Lower bounds from smaller clusters, for charges (−2, +3, +1, −1, −1) of masses (10, 3, 1, 1, 1)

Five point charges move in continuous three-dimensional space, with H = Σ pᵢ²/2mᵢ + Σᵢ<ⱼ qᵢqⱼ/rᵢⱼ and ħ = 1. Particles 1 to 5 have charges −2, +3, +1, −1, −1 and masses 10, 3, 1, 1, 1. E is the bottom of the spectrum, at zero total momentum, with identical particles symmetric in space. Labels such as 12 name groups of particles. Bound E by splitting H.

Bounds are rounded outwards (lower ones down, upper ones up). Gaps, and percentages of them, come from the printed numbers.

If H is split into pieces, E is at least the sum of their ground energies. An attraction −g/r with kinetic energy νk²/2, where the momentum k is conjugate to the separation, has the ground energy −g²/(2ν). An isolated pair has ν = 1/mᵢ + 1/mⱼ:
attracting pairs | g | ν | energy alone
12 | 6 | 13/30 | −41.54
13 | 2 | 1.1 | −20/11
24, 25 | 3 | 4/3 | −3.375
34, 35 | 1 | 2 | −0.25

Drop the repulsions (14, 15, 23, 45) and divide each particle's kinetic energy equally among its attractions. Rounded down, the pairs get ν₁₂ = 0.1611; ν₁₃ = 0.3833; ν₂₄ = ν₂₅ = 11/18; ν₃₄ = ν₃₅ = 5/6, so E ≥ −½[36/0.1611 + 4/0.3833 + 2 × 9/(11/18) + 2 × 1/(5/6)] ≥ −132.88. Better, particle 1 gives all to 12; 2 gives all to 12; 3 gives 0.6 to 13, 0.2 to 34 and 0.2 to 35; 4 gives 0.9 to 24 and 0.1 to 34; 5 gives 0.9 to 25 and 0.1 to 35. Then ν₁₂ = 13/30; ν₁₃ = 0.6; ν₂₄ = ν₂₅ = 0.9; ν₃₄ = ν₃₅ = 0.3, and E ≥ −½[36/(13/30) + 4/0.6 + 2 × 9/0.9 + 2 × 1/0.3] ≥ −58.21.

At zero total momentum p₁ can be eliminated, and any combination Σcₙpₙ with cⱼ − cᵢ = 1 (and c₁ = 0) is conjugate to the separation of i and j. A semidefinite program picks
k₁₂ = p₂ + 0.234p₃ + 0.303p₄ + 0.303p₅, ν₁₂ = 0.431
k₁₃ = 0.009p₂ + p₃ + 0.094p₄ + 0.094p₅, ν₁₃ = 0.752
k₂₄ = −0.031p₂ + 0.105p₃ + 0.969p₄ + 0.034p₅, ν₂₄ = 1.021
k₂₅ = −0.031p₂ + 0.105p₃ + 0.034p₄ + 0.969p₅, ν₂₅ = 1.021
k₃₄ = 0.002p₂ − 0.561p₃ + 0.439p₄ − 0.034p₅, ν₃₄ = 0.478
k₃₅ = 0.002p₂ − 0.561p₃ − 0.034p₄ + 0.439p₅, ν₃₅ = 0.478
To three decimals, Σνk² is 0.433p₂² + 1.099p₃² + 1.099p₄² + 1.099p₅² + 0.2p₂·p₃ + 0.2p₂·p₄ + 0.2p₂·p₅ + 0.2p₃·p₄ + 0.2p₃·p₅ + 0.198p₄·p₅, and twice the kinetic energy is 0.433p₂² + 1.1p₃² + 1.1p₄² + 1.1p₅² + 0.2p₂·p₃ + 0.2p₂·p₄ + 0.2p₂·p₅ + 0.2p₃·p₄ + 0.2p₃·p₅ + 0.2p₄·p₅. Unrounded, the latter minus the former is positive semidefinite. So E ≥ −½[36/0.431 + 4/0.752 + 2 × 9/1.021 + 2 × 1/0.478] ≥ −55.33.

A triple can also keep part of a repulsion. Each takes a positive part of the kinetic form, which fixes its three ν (rounded here, with their shares of the isolated values; the rest of each is spent in triples that lack that pair). Its energy is at least inf (hφ)/φ for its Hamiltonian h and any φ > 0 (Barta). Here log φ is a polynomial of 255 terms in compactified distances, and Bernstein expansions verify the infimum. With optimized shares:
123: potential −1.26/r₁₂ − 2/r₁₃ + 1.95/r₂₃, with ν₁₂ = 0.09091 (21%), ν₁₃ = 0.22905 (21%), ν₂₃ = 0.15996 (12%). Its pair 12 alone would have −8.732, and the triple is above −8.808.
124 (and likewise 125): potential −2.37/r₁₂ − 2.04/r₂₄ + 2/r₁₄, with ν₁₂ = 0.1712 (40%), ν₂₄ = 0.2335 (18%), ν₁₄ = 0.1104 (10%). Its pair 12 alone would have −16.40, and the triple is above −16.452.
245: potential −0.57/r₂₄ − 0.57/r₂₅ + 0.61/r₄₅, with ν₂₄ = 0.4910 (37%), ν₂₅ = 0.4910 (37%), ν₄₅ = 0.5974 (30%). Its pair 24 alone would have −0.331, and the triple is above −0.337.
345: potential −0.36/r₃₄ − 0.36/r₃₅ + 0.39/r₄₅, with ν₃₄ = 0.5859 (29%), ν₃₅ = 0.5859 (29%), ν₄₅ = 0.0133 (0.67%). Its pair 34 alone would have −0.111, and the triple is above −0.121.
234 (and likewise 235): potential −0.39/r₂₄ − 0.64/r₃₄ + 0.525/r₂₃, with ν₂₄ = 0.4546 (34%), ν₃₄ = 0.9639 (48%), ν₂₃ = 0.1190 (8.9%). Its pair 34 alone would have −0.212, and the triple is above −0.215.
No attraction goes to 134 or 135. So E ≥ −8.808 − 2 × 16.452 − 0.337 − 0.121 − 2 × 0.215 ≥ −42.60.

From above, 300 correlated Gaussians give E ≤ −42.28, in ball arithmetic. Relative to that energy:
pieces | E ≥ | gap | seconds
pairs, equal shares | −132.88 | 214% | –
pairs, tuned shares | −58.21 | 38% | –
pairs, mixed momenta | −55.33 | 31% | 0.04
triples | −42.60 | 0.76% | 110
Thus −42.60 ≤ E ≤ −42.28, from the row for triples. Triples close 98% of the gap that pairs leave.

The rest is uncertified. The triples' own trial energies add up to −42.42, so up to about 56% of their gap comes from bounding them, and the rest from the splitting. With the repulsions dropped, the best triples would give about −54.9. In the Gaussian state the repulsion is 2.67 (14, 15), 0.984 (23) and 0.343 (45), or 31% of the pairs' gap of 13.05. Each triple's mean in that state exceeds its bound. The last column is the loss, relative to |E|, of the best splitting without that triple and its copies.
triple | mean | excess, over all copies | loss without it
123 | −8.726 | 0.082 | 4.6%
124 (×2) | −16.403 | 0.098 | 14%
245 | −0.302 | 0.035 | under 0.5%
345 | −0.080 | 0.041 | under 0.5%
234 (×2) | −0.185 | 0.060 | 1.2%

The relaxations' optimal ⟨1/r⟩, beside the Gaussian state's:
pairs | coupling | pairs' optimum | triples' optimum | Gaussians
12 | −6 | 13.9 | 14 | 13.8
13 | −2 | 2.66 | 0.32 | 0.328
14, 15 | +2 | dropped | 0.71 | 0.668
23 | +3 | dropped | 0.30 | 0.328
24, 25 | −3 | 2.94 | 0.72 | 0.670
34, 35 | −1 | 2.09 | 0.47 | 0.410
45 | +1 | dropped | 0.26 | 0.343